A donor and its image at an impenetrable interface

Let r₁ and r₂ be the distances from z = −1 and z = 1 on the axis. An electron is kept to z > 0, with ψ = 0 on the boundary and H = −½∇² + 0.5/r₁ − 1/r₂ (its own image is neglected), in effective atomic units. Enclose E, the lowest level that is even in y, in the continuum (y, z) plane.

Bounds are rounded outwards (lower ones down, upper ones up), as are the least and greatest ratios before they are added. Gaps come from the printed numbers.

Removing the wall and the repulsion gives E ≥ −2.

With ξ, η = (r₁ ± r₂)/2 and ψ = f(ξ)g(η), 2r₁r₂(H − ε)ψ/ψ = α(ξ) + β(η), where
  αf = (1 − ξ²)f″ − ξf′ − (2εξ² + ξ)f,
  βg = (η² − 1)g″ + ηg′ + (2εη² − 3η)g.
For positive f and g that vanish at the wall, min α + min β ≥ 0 proves E ≥ ε, and max α + max β ≤ 0 proves E ≤ ε, since (H − ε)ψ/ψ then has one sign (Barta). Write ε = −p²/2. Put t = (ξ − 1)/(ξ + 1) in f and η = 1 − t in g, with derivatives in t from now on. The form f = e^(−pξ)(ξ + 1)^σ u(t), with σ = 0.5/p − 0.5, keeps α bounded. When a quotient's numerator and denominator are expanded in t^j(1 − t)^(n − j), it is a weighted mean of the ratios of their coefficients.

At p = 1.82:
  8281αu = −(8281t − 16562t² + 8281t³)u″ − (4140.5 − 80578.68t + 16152.5t²)u′ + (35153.1544 − 1353t)u,
  u = 28 + t,
  α = (980147.8232 + 77847.8344t − 17505.5t²)/[8281(28 + t)],
  with ratios 980147.8232/231868 ≈ 4.2272, 2038143.4808/472017 ≈ 4.3179, 1040490.1576/240149 ≈ 4.3327.
  βg = −(2t − t²)g″ − (1 − t)g′ − (6.3124 − 9.6248t + 3.3124t²)g, and a finite β needs g″(1) = 0,
  g = (1 − t)(57 − 62t + 50t² − 23t³ + 10t⁴ − 3t⁵ + t⁶) = 57 − 119t + 112t² − 73t³ + 33t⁴ − 13t⁵ + 4t⁶ − t⁷,
  β = (−240.8068 + 267.9824t − 230.1644t² + 121.794t³ − 47.1144t⁴ + 5.3704t⁵ − 19.3108t⁶ + 19.562t⁷ − 3.3124t⁸)/(57 − 62t + 50t² − 23t³ + 10t⁴ − 3t⁵ + t⁶),
  with ratios −240.8068/57 ≈ −4.2247, −1658.472/394 ≈ −4.2093, −5096.878/1212 ≈ −4.2053, −9116.7428/2167 ≈ −4.2071, −10367.7024/2465 ≈ −4.2060, −7674.232/1829 ≈ −4.1959, −3635.372/866 ≈ −4.1979, −1014/240 ≈ −4.2250, −126/30 ≈ −4.2000.
Since 4.227 − 4.225 > 0, E ≥ −1.6562.

At p = 1.77:
  62658αu = −(62658t − 125316t² + 62658t³)u″ − (31329 − 596192.64t + 121245t²)u′ + (251362.4082 − 9779t)u,
  u = 1,
  α = (251362.4082 − 9779t)/62658,
  with ratios 251362.4082/62658 ≈ 4.012, 241583.4082/62658 ≈ 3.856.
  βg = −(2t − t²)g″ − (1 − t)g′ − (6.1329 − 9.2658t + 3.1329t²)g,
  g = (1 − t)(71 − 75t + 58t² − 22t³ + 5t⁴ + t⁵) = 71 − 146t + 133t² − 80t³ + 27t⁴ − 4t⁵ − t⁶,
  β = (−289.4359 + 319.8393t − 339.0791t² + 365.3077t³ − 346.2203t⁴ + 145.1199t⁵ − 6.3987t⁶ − 3.1329t⁷)/(71 − 75t + 58t² − 22t³ + 5t⁴ + t⁵),
  with ratios −289.4359/71 ≈ −4.077, −1706.212/422 ≈ −4.043, −4498.1972/1099 ≈ −4.093, −6662.7548/1628 ≈ −4.093, −6009.251/1482 ≈ −4.055, −3373.0502/830 ≈ −4.064, −1096/266 ≈ −4.120, −154/38 ≈ −4.053.
Since 4.02 − 4.04 < 0, E ≤ −1.5664.

Polynomials fitted to flatten α and β do better, and are checked exactly. Numerical solutions guide the fits and each ε. The ranges are taken at ε ≈ E, and gaps are relative to the free level's binding 2 for charge 1. Degree 2 was dropped as too coarse.
degree | range of α | range of β | lower | upper | relative gap | seconds
3 | 1.0e-4 | 0.42 | −1.94 | −1.38 | 0.28 | 0.2
4 | 1.2e-5 | 0.39 | −1.88 | −1.42 | 0.23 | 0.2
6 | 2.3e-7 | 0.012 | −1.643 | −1.630 | 0.0065 | 0.1
8 | 5.9e-9 | 3.6e-4 | −1.63707 | −1.63668 | 2.0e-4 | 0.2
11 | 3.8e-11 | 2.1e-6 | −1.6368765 | −1.6368741 | 1.2e-6 | 0.2
15 | 7.8e-14 | 2.3e-9 | −1.6368753149 | −1.6368753124 | 1.3e-9 | 0.3
α and β approach the separation constants 4.186 and −4.186 (uncertified).

Varying the nucleus's z:
nucleus's z | lower | upper
0.7 | −1.3033 | −1.3032
0.9 | −1.5592 | −1.5591
1 | −1.6369 | −1.6368
1.4 | −1.7948 | −1.7947